Lowest energy at 6 flux quanta per cell in a rectangular lattice with plane group p2gg

A spinless charge in the infinite plane has H = (−i∇ − A)² + V, with

V = 0.5 C₁ + 0.4 C₂
C₁ = sin x sin 2y
C₂ = sin 2x sin y

The coordinates are the phases bᵢ·r of the cell's reciprocal basis, so ∇² = ∂x² + 0.5∂y², with energies in units of ħ²b₁²/2m. Reciprocal vectors G = (h, j) have integer entries, and |G|² = h² + 0.5j². Lengths are in units of 1/b₁. The field B = curl A is uniform, and B times the cell's area is 2π × 6. Bound the bottom E₀ of the spectrum.

Bounds are rounded outwards (lower ones down, upper ones up) unless marked ≈, and the factors exp(−X/2) and √(1 − exp(−X)) below are rounded up. Percentages come from the printed numbers.

The cell's area is 4π²/√0.5, so B ≈ 0.6752372, and without V the Landau levels are (2n + 1)B. Term by term V ≥ −(0.5×1 + 0.4×1) = −0.9, and subdividing the cell proves V ≥ v = −0.695. Hence E₀ ≥ B + v ≥ −0.020. By the diamagnetic inequality, E₀ is also at least its value with no field, which plane waves put above −0.030. To mix the two, let K = (−i∇ − A)² ≥ B and write H = 0.8K + (0.2K + V). The bracket is at least the bottom of −0.2∇² + V, which plane waves put above −0.148. So E₀ ≥ 0.8B − 0.148 ≥ 0.392, better than either.

Let P project on the lowest Landau level. It turns a wave exp(iG·r) into exp(−X/2) times a unitary, with X = |G|²/2B. These are the waves of V and V²:

wave | G² | sum of coefficients' sizes ≤ | X | exp(−X/2) ≤
C₁ | 3 | 1 | 2.22 | 0.330
C₂ | 4.5 | 1 | 3.3322 | 0.189
C₃ = cos x cos y | 1.5 | 1 | 1.111 | 0.574
C₄ = cos 2y | 2 | 1 | 1.481 | 0.477
C₅ = cos 2x | 4 | 1 | 2.96 | 0.228
C₆ = cos x cos 3y | 5.5 | 1 | 4.07 | 0.131
C₇ = cos 4y | 8 | 1 | 5.92 | 0.052
C₈ = cos 3x cos y | 9.5 | 1 | 7.03 | 0.030
C₉ = cos 2x cos 4y | 12 | 1 | 8.89 | 0.012
C₁₀ = cos 3x cos 3y | 13.5 | 1 | 10.0 | 0.007
C₁₁ = cos 4x | 16 | 1 | 11.8 | 0.003
C₁₂ = cos 4x cos 2y | 18 | 1 | 13.3 | 0.002

So ‖PVP‖ ≤ 0.5×0.33 + 0.4×0.189 = 0.2406. Each wave leaks out of the level with amplitude √(1 − exp(−X)), so the squared coupling to higher levels is at most (0.5×0.945 + 0.4×0.982)² ≤ 0.749. It's also at most ‖PV²P‖, and
V² = 0.1025 + 0.1 C₃ − 0.04 C₄ − 0.0625 C₅ − 0.1 C₆ − 0.0625 C₇ − 0.1 C₈ + 0.0625 C₉ + 0.1 C₁₀ − 0.04 C₁₁ + 0.04 C₁₂
makes that at most 0.1025 + 0.1×0.574 + 0.04×0.477 + 0.0625×0.228 + 0.1×0.131 + 0.0625×0.052 + 0.1×0.03 + 0.0625×0.012 + 0.1×0.007 + 0.04×0.003 + 0.04×0.002 ≤ 0.215. The two blocks of H are at least B − 0.2406 ≥ 0.4346 and 3B + v ≥ 1.3307. The 2×2 matrix with that diagonal and squared coupling 0.215 gives E₀ ≥ 0.237, which is no improvement. From above, the level's Gaussian state damps each wave by exp(−X). Centred at (1/3, 5/3)π, where C₁ ≈ −0.75 and C₂ ≈ −0.75, it gives E₀ ≤ 0.624.

The unitaries for (1, 0) and (0, 1) commute up to exp(±2πi × 1/6), so they reduce to 6×6 clock and shift matrices, times phases exp(iθ₁) and exp(iθ₂). Now let P keep N levels. At each θ, Ritz's method gives an upper bound. Any E < (2N + 1)B + v is a lower one if no eigenvalue falls below it on subtracting [PV²P − (PVP)²]/[(2N + 1)B + v − E] (Schur). The best state's energy is stationary in θ, so a grid of half-spacing δ misses it by at most ½Σ|V(G)|(|h| + |j|)²δ² ≈ 4.05δ², an allowance that the lower bounds include.

N | (2N + 1)B + v | E₀ ≥ | E₀ ≤ | width/(B − E₀) | allowance for θ | time
1 | 1.33 | 0.439 | 0.543 | 67% | 0.00038 | 0.6 s
2 | 2.68 | 0.499 | 0.541 | 27% | 0.00038 | 0.8 s
4 | 5.38 | 0.5177 | 0.5256 | 5.1% | 4.2×10⁻⁵ | 1.6 s
8 | 10.78 | 0.51942 | 0.51957 | 0.096% | 4.2×10⁻⁵ | 3.7 s
14 | 18.89 | 0.519446 | 0.519491 | 0.029% | 4.2×10⁻⁵ | 8.6 s

So 0.519446 ≤ E₀ ≤ 0.519491, and the lattice lowers the energy by between 0.155746 and 0.155792. The lowest level's upper bound alone finds 85% of the proved 0.155746. At other fields:

flux quanta | B | E₀ | B − E₀
0 | 0 | [−0.030, −0.029] | [0.029, 0.030]
3 | 0.3376 | [0.262, 0.264] | [0.073, 0.076]
6 | 0.6752372 | [0.519446, 0.519491] | [0.155746, 0.155792]
12 | 1.3505 | [1.102, 1.103] | [0.247, 0.249]